Slowest relaxation of a stirred mixture of 2 species

N particles react by
2A ⇌ A + B, k = 1 forward, 3 back
2A ⇌ 2B, k = 2 forward, 18 back
A + B ⇌ 2B, k = 2 forward, 6 back
at rates k·nn′/N, or k·n(n − 1)/N for like reactants. Bound the master equation's least nonzero decay rate Δ, over all compositions, as N → ∞.

All bounds are rounded outwards (lower ones down, upper ones up). The percentage width comes from the printed bounds.

Write dp/dt = −Hp/N. Detailed balance holds at A:B = 3:1, so H is similar to a sum of positive terms hᵢⱼ, one for each pair of particles. Two particles: H = [[6,−3,−36], [−2,5,−12], [−4,−2,48]] on AA,AB,BB. So a pair term has norm at most 51.552.

Upper bounds. The fractions obey a′ = −5a² + ab + 42b², b′ = 5a² − ab − 42b². Near an equilibrium, linear observables are eigenfunctions up to an error of order 1/√N, so each nonzero eigenvalue x of the linearized dynamics is at least Δ. Its matrix is minus the Jacobian. For example, by composition A:B,
3:1 has [[29,−87], [−29,87]]/4, x(x − 29) = 0, so Δ ≤ 29.

Lower bounds. H² sums products of pair terms that coincide (≥ 0), share one particle (T) or are disjoint (R ≥ 0). If T + tR ≥ κH for n particles and some fixed t, averaging over the n-subsets of N particles gives T + tR(n − 3)/(N − 3) ≥ κH(N − 2)/(n − 2). For large N the left side is at most H², so Δ ≥ κ/(n − 2). For n = 3, κ is the least generalized eigenvalue away from the zero mode. On the class of connected states on which H acts:
AAA,AAB,ABB,BBB: H = [[18,−6,−36,0], [−6,16,−18,−108], [−12,−6,58,−36], [0,−4,−4,144]], T = [[234,−66,−720,1944], [−66,536,−198,−10908], [−240,−66,1466,−4932], [72,−404,−548,13896]], 11κ³ − 1442κ² + 38963κ − 262272 = 0, κ = 10.45
So Δ ≥ 10.4.
For n = 4, t = 1, κ is the least generalized eigenvalue away from the zero mode. On the class of connected states on which H acts:
AAAA,AAAB,AABB,ABBB,BBBB: H = [[36,−9,−36,0,0], [−12,33,−24,−108,0], [−24,−12,74,−45,−216], [0,−12,−10,159,−72], [0,0,−4,−6,288]], T + R = [[1152,−306,−1836,2592,7776], [−408,2058,−648,−13932,12960], [−1224,−324,5064,−6318,−63504], [384,−1548,−1404,19878,−26640], [96,120,−1176,−2220,69408]], κ = 26.77
So Δ ≥ 13.3.

Lower bounds on Δ as n grows. Knabe's version uses only the n-particle gap ε and the pair term's norm, and the other columns are κ/(n − 2):
n | largest matrix | gap ε of H ≥ | Knabe (ε − 51.552)/(n − 2) | t = 0 | t = 1 | t = 100 | seconds
3 | 4 | 20.33 | none | 10.4 | 10.4 | 10.4 | 0.01
4 | 5 | 38.94 | none | 10.7 | 13.3 | 28.45 | 0.02
5 | 6 | 63.36 | 3.936 | 11.0 | 16.1 | 28.78 | 0.02
7 | 8 | 128.7 | 15.4296 | 11.3 | 20.8 | 28.907 | 0.01
10 | 11 | 236.5 | 23.1185 | 11.6 | 24.3 | 28.949 | 0.02
15 | 16 | 385.8 | 25.7 | 11.9 | 26.2 | 28.971 | 0.02
25 | 26 | 677.5 | 27.2 | 12.2 | 27.5 | 28.984 | 0.02

So 28.984 ≤ Δ ≤ 29, a width of 0.055% of the upper bound. A worst state (uncertified) at n = 25, t = 100 has mean composition 73:27%, against 75:25% for the best equilibrium above.